Three-photon Rabi model with a Stark term and a Kerr term: lowest level of a sector

A doublet (σz = ±1, σ₊ = σ₋† = |↑⟩⟨↓|) couples to an untruncated oscillator a. In units of a's quantum,
H = a†a + 2.5σz + 0.25σz a†a + 0.05a†²a² + 0.15(a³ + a†³)(σ₊ + σ₋).
Enclose the lowest energy E among the states that H connects to |0,↓⟩ (no quanta).

Bounds are rounded outwards (lower ones down, upper ones up). Gaps, misses and percentage errors come from the printed numbers.

a³σ₊ annihilates |0,↓⟩, and a†³σ₊ and a†³σ₋ alternately generate |0,↓⟩, |3,↑⟩, |6,↓⟩, |9,↑⟩, |12,↓⟩, …. In this chain d(n) = ⟨n|H|n⟩ and β(n) = ⟨n−1|H|n⟩², counting sites from 0.
|6j,↓⟩: d(2j) = 6j − 2.5 − 0.25(6j) + 0.05(6j)(6j−1) = 1.8j² + 4.2j − 2.5, β(2j) = 0.0225(6j)(6j−1)(6j−2).
|6j+3,↑⟩: d(2j+1) = (6j+3) + 2.5 + 0.25(6j+3) + 0.05(6j+3)(6j+2) = 1.8j² + 9j + 6.55, β(2j+1) = 0.0225(6j+3)(6j+2)(6j+1).
Thus d = −2.5, 6.55, 3.5, 17.35, 13.1, 31.75, 26.3, 49.75, … and β = 0, 0.135, 2.7, 11.34, 29.7, 61.425, 110.16, 179.55, ….

For any weight q > 0, a link can lower the energy by at most qψ(n)² + (β/q)ψ(n−1)², by a completed square. So H ≥ diag R, with R(n) = d(n) − q(n) − β(n+1)/q(n+1) and q(0) = 0. The weights q(2j) = 0.05(6j)(6j−1) and q(2j+1) = 0.05(6j+3)(6j+2) give
R(2j) = 1.8j² + 4.2j − 2.5 − 0.05(6j)(6j−1) − 0.45(6j+1) = 1.8j − 2.95,
R(2j+1) = 1.8j² + 9j + 6.55 − 0.05(6j+3)(6j+2) − 0.45(6j+4) = 4.8j + 4.45.
So R = −2.95, 4.45, −1.15, 9.25, 0.65, … and E ≥ R(0) = −2.95.

Now keep sites 0 to 3 exact. Beyond site 3, R(n) ≥ R(4) = 0.65 ≥ x = −2.5159, so there the pivots of H − x, eliminated inwards by p(n) = d(n) − x − β(n+1)/p(n+1), are at least q(n). From q(4) = 6.6, rounding down:
p(3): 19.8659 − 29.7/6.6 → 15.3659
p(2): 6.0159 − 11.34/15.3659 → 5.2779
p(1): 9.0659 − 2.7/5.2779 → 8.5543
p(0): 0.0159 − 0.135/8.5543 → 0.0001
All are positive, so E ≥ −2.5159. The state ψ = (500, −21, 6, −1) has Σψ² = 250478 and Σdψ² = −625000 + 2888.55 + 126 + 17.35 = −621968.1, and the links subtract 2(10500√0.135 + 126√2.7 + 6√11.34) ≥ 8170, so ⟨H⟩ ≤ (−621968.1 − 8170)/250478 ≤ −2.5157.

The coupling lowers the level by S = d(0) − E ≈ 0.0158. Each row is a separate certificate, whose pivots keep more digits than the worked ones.
last site kept | lower (pivots) | upper (chain cut there) | gap/S | time
1 | −2.5186 | −2.5148 | 0.24 | 5 ms
2 | −2.51662 | −2.51566 | 0.061 | 4 ms
3 | −2.515782 | −2.515752 | 0.0019 | 5 ms
4 | −2.5157705 | −2.5157630 | 4.7e-4 | 5 ms
6 | −2.51576491 | −2.51576479 | 7.6e-6 | 6 ms
7 | −2.5157648386 | −2.5157648287 | 6.3e-7 | 6 ms

The bound −2.95 misses by 2748% of S, of which 3.2% is ⟨R⟩ − R(0) and 96.8% the dropped squares. Uncertified, ⟨a†a⟩ ≈ 0.00661 and ⟨σz⟩ ≈ −0.996.

Second-order perturbation theory about site 0 gives −2.5 − 0.135/9.05 ≈ −2.514917, which is too high by 5.4% of S. Fourth order adds (0.135/9.05²)(0.135/9.05 − 2.7/6) ≈ −0.000717, and the sum, −2.515634, is too high by 0.83% of S. Without the odd links (rotating-wave approximation) the lowest level is the unpaired |0,↓⟩, at −2.5, which is too high by 100% of S.

With the couplings scaled by λ, new round weights, and the miss and S taken from each row's upper bound:
λ | bound from the least R | E | its miss/S
0.25 | −2.537500 | [−2.500936, −2.500935] | 3911%
0.5 | −2.61250 | [−2.50378, −2.50377] | 2884%
1.5 | −21.3250 | [−2.5409, −2.5408] | 46040%
2 | −61.7 | [−40.8, −40.7] | 55%